Diffusion coefficient of an exclusion process whose hops depend on four neighbours

Each site of an infinite chain is empty (0) or holds a particle (1). Strings of adjacent sites change at these rates:
001001 ⇌ 000101: 2 both ways
001010 ⇌ 000110: 2 both ways
001011 ⇌ 000111: 1 both ways
011000 ⇌ 010100: 2 both ways
011001 ⇌ 010101: 1 both ways
011010 ⇌ 010110: 1 both ways
011011 ⇌ 010111: 5 both ways
101000 ⇌ 100100: 2 both ways
101001 ⇌ 100101: 1 both ways
101010 ⇌ 100110: 1 both ways
101011 ⇌ 100111: 5 both ways
111000 ⇌ 110100: 1 both ways
111001 ⇌ 110101: 5 both ways
111010 ⇌ 110110: 5 both ways
111011 ⇌ 110111: 1 both ways
In equilibrium the sites are independent, and 0, 1 have probabilities 1/2, 1/2. Particles are conserved, so there is no gap: if nothing else is conserved, hydrodynamics predicts that a wave of small wave number k relaxes at the rate Dk². Bound the Green–Kubo coefficient D.

Bounds are rounded outwards (lower ones down, upper ones up). Percentages come from the printed bounds, and the one after “at least” is rounded down.

The density is 1/2, and the particle number's variance per site is χ = 1/4. By the Varadhan–Spohn formula, Dχ is the infimum of ΣPc(d + δG)². The sum is over the forward moves, of probability P, rate c and particle displacement d, and δG is the change in any weighted count G of local patterns. G = 0 gives Dχ ≤ (1/64)(2) + (1/64)(2) + (1/64) + (1/64)(2) + (1/64) + (1/64) + (1/64)(5) + (1/64)(2) + (1/64) + (1/64) + (1/64)(5) + (1/64) + (1/64)(5) + (1/64)(5) + (1/64) = 35/64, so D ≤ 35/16.

Upper bounds. Let N count a pattern, with * for any site. Scaling one count optimally removes b²/A, where b = ΣPc·d·δG and A = ΣPc·δG². For G = N(1*111) − N(111*1), the flux Pc splits by (d, δG) as (1, −1): 57/512, (1, 0): 179/512, (1, 1): 43/512, (1, 2): 1/512. The distinct gains from a pattern of up to 5 sites that contains no 0, alone or less its mirror image:
G | b | A | D ≤
N(1**11) | −1/256 | 13/32 | 2.188
N(1*111) | −3/256 | 49/256 | 2.185
N(1**11) − N(11**1) | −1/128 | 119/512 | 2.187
N(1*111) − N(111*1) | −3/128 | 13/64 | 2.177
Together, N(1*111) − N(111*1), N(1*11) − N(11*1) and N(1**11) − N(11**1) have A = [[104,68,53], [68,160,−36], [53,−36,119]]/512 and b = (−3/128, 0, −1/128). The weights −A⁻¹b = (0.289, −0.155, −0.142) remove b·A⁻¹b, and give D ≤ 2.165.

Lower bounds. Take other reversible rates a, of either sign, on the same moves, such that forward minus backward rates in a window equal h(window less its last site) − h(window less its first). Then ΣPa·δG = 0 for every G, and Cauchy–Schwarz gives Dχ ≥ (ΣPad)²/Σ(Pa²/c).
With each rule padded to 6 sites, take a = 3 for 001001→000101, 4 for 001010→000110, 5 for 001011→000111, 4 for 011000→010100, 7 for 011001→010101, 6 for 011010→010110, 7 for 011011→010111, 3 for 101000→100100, 6 for 101001→100101, 7 for 101010→100110, 8 for 101011→100111, 5 for 111000→110100, 8 for 111001→110101, 7 for 111010→110110, 8 for 111011→110111. Then h = 3[**1*1] + 4[**11*] − 2[**111] − 3[*1**1] − [*1*1*] + 2[*1*11] + 4[*11**] − 2[*111*] − 3[1**1*] + 3[1*1**] + 2[11*1*] − 2[111**], where brackets test a pattern. So Dχ ≥ (11/8)²/(1771/320), and D ≥ 220/161.

Optimizing over all patterns, or all such rates, within a window:
sites | independent choices of a | D ≥ | D ≤ | seconds
2 | – | – | 2.188 | <0.01
3 | – | – | 2.188 | <0.01
4 | – | – | 2.188 | <0.01
5 | – | – | 2.165 | 0.01
6 | 3 | 1.3666 | 1.838 | 0.04
7 | – | – | 1.814 | 0.2
8 | 8 | 1.377 | 1.809 | 0.8
10 | 27 | 1.478 | – | 2

So 1.478 ≤ D ≤ 1.809, a width of 18% of the upper bound. The uncorrelated estimate G = 0 is too high by at least 20%. With the same rates at other densities (a on 8 sites, G on 7):
density | bound from G = 0 | D ≥ | D ≤
1/10 | 0.6499 | 0.5488 | 0.5949
1/4 | 1.293 | 0.9282 | 1.111
3/4 | 2.731 | 1.794 | 2.305
9/10 | 2.170 | 1.757 | 2.003